Two-electron density-matrix bounds for H₂PNO, (6e, 6o)

The model geometry is C1, with these bond lengths in Å: N–O 1.18; P–N 1.88; P–H1 1.42; P–H2 1.42. Angles: O–N–P 116°, H1–P–N 96°, H2–P–N 92°. Dihedrals: H1–P–N–O 41°, H2–P–N–O 137°. H is the Coulomb Hamiltonian of 6 electrons in the 6 natural orbitals of a singlet CASSCF/cc-pVDZ solution, with 13 inner orbitals kept full. This finite model is defined by its integrals in double precision, and its lower bounds say nothing about the continuum.

Orbitals (main atomic weights):
1: σ(N–O); O 2p 56%, N 2p 39%
2: σ(P–N); N 2p 56%, P 3p 35%
3: π(N–O); O 2p 58%, N 2p 41%
4: π*(N–O); N 2p 56%, O 2p 41%
5: σ*(P–N); P 3p 44%, N 2p 24%
6: σ*(N–O); N 2p 41%, O 2p 28%

The determinant Φ with occupations |222000⟩ lies at −471.1073 hartree. E is H's lowest singlet eigenvalue, in millihartree (mEh) from there, and −E will be called the correlation energy. How closely does each positivity condition bound E, and what does it forbid?

Energy bounds are rounded outwards (lower ones down, upper ones up). The gaps and percentages that follow come from the printed numbers, and are rounded down where marked ≥.

⟨H⟩ is linear in the one- and two-electron density matrices (the moments), so its minimum under conditions that every state obeys is a lower bound, here certified in interval arithmetic. The minimizing moments are called the optimum. With annihilators a, occupations n = a†a and their total N, ⟨B†B⟩ ≥ 0 for any linear combination B of monomials aa (D), a†a† (Q) or a†a (G). For aaa (T1) or a†aa (T2), the three-electron terms cancel in ⟨B†B + BB†⟩ ≥ 0. The moments are spin-invariant, and obey the sum rules ⟨X(N − 6)⟩ = ⟨XS_z⟩ = 0 for X = 1 or a†a. So the 6 electrons form 6 singlet and 9 triplet pairs, as do the 6 holes. The 372 distinct moments fill blocks of these sizes.
operators | size
D, Q, spin 0 | 21
D, Q, spin 1 | 15
G, spin 0 | 36
G, spin 1 | 36
T1, spin 1/2 | 70
T1, spin 3/2 | 20
T2, spin 1/2 | 216
T2, spin 3/2 | 90

H couples Φ by V = 204 mEh to a function with occupations |220200⟩ that lies Δ = 860 above it, so those two alone reach about Δ/2 − √(V² + Δ²/4) = −46. Full CI (175 singlet functions) gives a state Ψ with the leading weights |222000⟩ 0.930, |220200⟩ 0.032, |202020⟩ 0.013, |121101⟩ 0.011, |022002⟩ 0.0036, |211110⟩ 0.0022 and occupations 1.975, 1.964, 1.918, 0.082, 0.037, 0.025. Ψ proves E ≤ −121.510 and is numerically exact, so a lower bound's gap to that is its own slack. Among cheaper upper bounds, CISD (55 functions) gives −115.3, CISDT (120 functions) gives −115.8 and CISDTQ (165 functions) gives −121.402.

In the ladder, Pauli caps each spin orbital at one electron. An eigenvalue is the least value of a condition's mean square over B with coefficients of norm 1, and the last column has those below −10⁻⁵ of the next two conditions, at each optimum.
conditions | E ≥ | gap | gap over −E | seconds | eigenvalues
D | −1883 | 1761.49 | 1450% | 0.1 | Q −2.0, G −5.9
D+Pauli | −1477 | 1355.49 | 1116% | 0.1 | Q −1.0, G −2.8
DQ | −546 | 424.49 | 349% | 0.2 | G −1.0, T1 −0.22
DG | −130.58 | 9.07 | 7.5% | 0.2 | Q −0.032, T1 −0.026
DQG | −128.13 | 6.62 | 5.4% | 0.3 | T1 −0.0054, T2 −0.0081
DQG+T1 | −123.84 | 2.33 | 1.9% | 0.6 | T2 −0.0018
DQG+T2 | −121.920 | 0.410 | 0.34% | 2.5 | –
DQG+T1+T2 | −121.920 | 0.410 | 0.34% | 3.1 | –

D alone lets orbital 2 [σ(P–N)] hold 2.93 electrons, and Pauli closes 23% of the D gap.

The D+Pauli optimum violates Q, for example on orbital 2 [σ(P–N)]. For B = a†₂↑a†₂↓, B†B = (1−n₂↑)(1−n₂↓) = 1 − n₂↑ − n₂↓ + n₂↑n₂↓ has the mean 0.016 in Ψ, but −0.921 in that optimum. In all, Q closes 69% of the D+Pauli gap. Imposing this inequality alone gives E ≥ −1274, or 22% of the gain from Q.

The DQ optimum violates G, for example on orbitals 2 [σ(P–N)], 3 [π(N–O)], 4 [π*(N–O)] and 5 [σ*(P–N)]. Take B₁ = a†₅↑a₂↑, B₂ = a†₄↓a₃↓ and B₃ = a†₃↑a₄↑.
rounded mean of | Ψ | DQ
B₁†B₁ = n₂↑(1−n₅↑) = n₂↑ − n₂↑n₅↑ | 0.980 | 0.905
B₂†B₂ = n₃↓(1−n₄↓) = n₃↓ − n₃↓n₄↓ | 0.958 | 0.905
B₃†B₃ = (1−n₃↑)n₄↑ = n₄↑ − n₃↑n₄↑ | 0.040 | 0.095
B₁†B₂ = a†₂↑a₅↑a†₄↓a₃↓ = −a†₂↑a†₄↓a₅↑a₃↓ | 0.005 | 0.000
B₁†B₃ = a†₂↑a₅↑a†₃↑a₄↑ = −a†₂↑a†₃↑a₅↑a₄↑ | −0.010 | −0.271
B₂†B₃ = a†₃↓a₄↓a†₃↑a₄↑ = a†₃↑a†₃↓a₄↓a₄↑ | −0.177 | −0.324
For B = B₁ + B₂ + 3B₃, the last column gives ⟨B†B⟩ = 0.905 + 0.905 + 9×0.095 + 2×0.000 − 6×0.271 − 6×0.324 = −0.905, against 1.186 in Ψ. In all, G closes 98% of the DQ gap. Imposing this 3×3 block alone gives E ≥ −524, or 5.3% of the gain from G. All of G on these 4 orbitals gives E ≥ −449, or 23% of that gain.

The DG optimum violates Q, for example on orbitals 2 [σ(P–N)], 3 [π(N–O)] and 4 [π*(N–O)]. Take B₁ = a†₄↑a†₄↓, B₂ = a†₃↑a†₃↓ and B₃ = a†₂↑a†₂↓.
rounded mean of | Ψ | DG
B₁†B₁ = (1−n₄↑)(1−n₄↓) = 1 − n₄↑ − n₄↓ + n₄↑n₄↓ | 0.951 | 0.950
B₂†B₂ = (1−n₃↑)(1−n₃↓) = 1 − n₃↑ − n₃↓ + n₃↑n₃↓ | 0.033 | 0.038
B₃†B₃ = (1−n₂↑)(1−n₂↓) = 1 − n₂↑ − n₂↓ + n₂↑n₂↓ | 0.016 | 0.018
B₁†B₂ = a₄↓a₄↑a†₃↑a†₃↓ = a†₃↑a†₃↓a₄↓a₄↑ | −0.177 | −0.189
B₁†B₃ = a₄↓a₄↑a†₂↑a†₂↓ = a†₂↑a†₂↓a₄↓a₄↑ | −0.012 | −0.049
B₂†B₃ = a₃↓a₃↑a†₂↑a†₂↓ = a†₂↑a†₂↓a₃↓a₃↑ | 0.003 | −0.011
For B = B₁ + 4B₂ + 3B₃, the last column gives ⟨B†B⟩ = 0.950 + 16×0.038 + 9×0.018 − 8×0.189 − 6×0.049 − 24×0.011 = −0.350, against 0.207 in Ψ. In all, Q closes 27% of the DG gap. Imposing this 3×3 block alone gives E ≥ −130.34, or 9.8% of the gain from Q. All of Q on these 3 orbitals gives E ≥ −130.33, or 10% of that gain.

The DQG optimum violates T1, for example on orbitals 2 [σ(P–N)], 3 [π(N–O)], 4 [π*(N–O)] and 5 [σ*(P–N)]. Take B₁ = a₅↑a₃↓a₃↑ and B₂ = a₄↑a₃↑a₂↓ (braces are anticommutators).
rounded mean of | Ψ | DQG
{B₁†, B₁} = n₃↑n₃↓n₅↑ + (1−n₃↑)(1−n₃↓)(1−n₅↑) = 1 − n₃↑ − n₃↓ − n₅↑ + n₃↑n₃↓ + n₃↑n₅↑ + n₃↓n₅↑ | 0.0478 | 0.0504
{B₂†, B₂} = n₂↓n₃↑n₄↑ + (1−n₂↓)(1−n₃↑)(1−n₄↑) | 0.0013 | 0.0004
{B₁†, B₂} = −[n₃↑ + (1−n₃↑)]a†₃↓a†₅↑a₄↑a₂↓ = −a†₃↓a†₅↑a₄↑a₂↓ | 0.0056 | 0.0115
In the last column the cross term's size exceeds the Cauchy–Schwarz limit √(0.0504×0.0004) = 0.0045. For B = B₁ − 3B₂, ⟨B†B + BB†⟩ = 0.0504 + 9×0.0004 − 6×0.0115 = −0.0150, against 0.0259 in Ψ. In all, T1 closes 65% of the DQG gap. Imposing this 2×2 block alone gives E ≥ −128.02, or 2.6% of the gain from T1. All of T1 on these 4 orbitals gives E ≥ −127.39, or 17% of that gain.

The DQG optimum violates T2, for example on orbitals 2 [σ(P–N)], 3 [π(N–O)], 4 [π*(N–O)] and 5 [σ*(P–N)]. Take B₁ = a†₂↓a₅↓a₃↑ and B₂ = a†₂↓a₄↓a₂↑.
rounded mean of | Ψ | DQG
{B₁†, B₁} = (1−n₂↓)n₃↑n₅↓ + n₂↓(1−n₃↑)(1−n₅↓) = n₂↓ − n₂↓n₃↑ − n₂↓n₅↓ + n₃↑n₅↓ | 0.0531 | 0.0541
{B₂†, B₂} = n₂↑(1−n₂↓)n₄↓ + (1−n₂↑)n₂↓(1−n₄↓) | 0.0020 | 0.0001
{B₁†, B₂} = [(1−n₂↓) + n₂↓]a†₃↑a†₅↓a₄↓a₂↑ = a†₃↑a†₅↓a₄↓a₂↑ | −0.0056 | −0.0115
In the last column the cross term's size exceeds the Cauchy–Schwarz limit √(0.0541×0.0001) = 0.0023. For B = B₁ + 3B₂, ⟨B†B + BB†⟩ = 0.0541 + 9×0.0001 − 6×0.0115 = −0.0140, against 0.0375 in Ψ. In all, T2 closes 94% of the DQG gap. Imposing this 2×2 block alone gives E ≥ −127.97, or 2.6% of the gain from T2. All of T2 on these 4 orbitals gives E ≥ −127.24, or 14% of that gain.

The DQG+T1 optimum violates T2, for example on orbitals 2 [σ(P–N)], 3 [π(N–O)], 4 [π*(N–O)], 5 [σ*(P–N)] and 6 [σ*(N–O)]. Take B₁ = a†₂↓a₅↑a₃↑, B₂ = a†₆↓a₆↑a₄↑, B₃ = a†₅↓a₅↑a₄↑ and B₄ = a†₃↓a₄↑a₃↑, with {B₁†, B₂} = 0.
rounded mean of | Ψ | DQG+T1
{B₁†, B₁} = (1−n₂↓)n₃↑n₅↑ + n₂↓(1−n₃↑)(1−n₅↑) = n₂↓ − n₂↓n₃↑ − n₂↓n₅↑ + n₃↑n₅↑ | 0.05258 | 0.05406
{B₂†, B₂} = n₄↑n₆↑(1−n₆↓) + (1−n₄↑)(1−n₆↑)n₆↓ | 0.00522 | 0.00541
{B₃†, B₃} = n₄↑n₅↑(1−n₅↓) + (1−n₄↑)(1−n₅↑)n₅↓ | 0.00231 | 0.00228
{B₄†, B₄} = n₃↑(1−n₃↓)n₄↑ + (1−n₃↑)n₃↓(1−n₄↑) | 0.00153 | 0.00160
{B₁†, B₃} = [n₅↑ + (1−n₅↑)]a†₃↑a†₅↓a₄↑a₂↓ = a†₃↑a†₅↓a₄↑a₂↓ | −0.00461 | −0.00581
{B₁†, B₄} = −[n₃↑ + (1−n₃↑)]a†₃↓a†₅↑a₄↑a₂↓ = −a†₃↓a†₅↑a₄↑a₂↓ | 0.00562 | 0.00603
{B₂†, B₃} = [n₄↑ + (1−n₄↑)]a†₅↓a†₆↑a₆↓a₅↑ = a†₅↓a†₆↑a₆↓a₅↑ | −0.00135 | −0.00147
{B₂†, B₄} = −[n₄↑ + (1−n₄↑)]a†₃↓a†₆↑a₆↓a₃↑ = −a†₃↓a†₆↑a₆↓a₃↑ | −0.00158 | −0.00181
{B₃†, B₄} = −[n₄↑ + (1−n₄↑)]a†₃↓a†₅↑a₅↓a₃↑ = −a†₃↓a†₅↑a₅↓a₃↑ | −0.00056 | −0.00090
For B = B₁ − 6B₂ − 7B₃ − 13B₄, the last column gives ⟨B†B + BB†⟩ = 0.05406 + 36×0.00541 + 49×0.00228 + 169×0.00160 + 14×0.00581 − 26×0.00603 − 84×0.00147 − 156×0.00181 − 182×0.00090 = −0.01414, against 0.06888 in Ψ. In all, T2 closes 82% of the DQG+T1 gap. Imposing this 4×4 block alone gains next to nothing. All of T2 on these 5 orbitals gives E ≥ −123.77, or 3.6% of the gain from T2.

The optima's moments, here and above, are uncertified. In this selection, n with no arrow counts both spins, and S is an orbital's spin.
rounded mean of | Ψ | DQG+T1+T2 | DQG+T1 | DQG | DQ
n₁ | 1.975 | 1.974 | 1.973 | 1.972 | 1.811
n₂ | 1.964 | 1.963 | 1.962 | 1.959 | 1.811
n₃ | 1.918 | 1.918 | 1.916 | 1.910 | 1.810
n₄ | 0.082 | 0.082 | 0.085 | 0.091 | 0.190
n₅ | 0.037 | 0.037 | 0.038 | 0.040 | 0.189
n₆ | 0.025 | 0.025 | 0.026 | 0.027 | 0.189
a†₄↑a†₄↓a₃↓a₃↑ | −0.177 | −0.176 | −0.179 | −0.188 | −0.324
a†₅↑a†₅↓a₂↓a₂↑ | −0.118 | −0.118 | −0.119 | −0.127 | −0.261
a†₆↑a†₆↓a₁↓a₁↑ | −0.063 | −0.064 | −0.065 | −0.070 | −0.230
S₃·S₄ | −0.009 | −0.009 | −0.009 | −0.008 | −0.002
S₁·S₆ | −0.008 | −0.008 | −0.009 | −0.009 | 0.000

So −121.920 ≤ E ≤ −121.510. CISD provably holds at least 115.3/128.13 ≥ 89.9% of the correlation energy by DQG, and 115.3/121.920 ≥ 94.5% by DQG+T1+T2.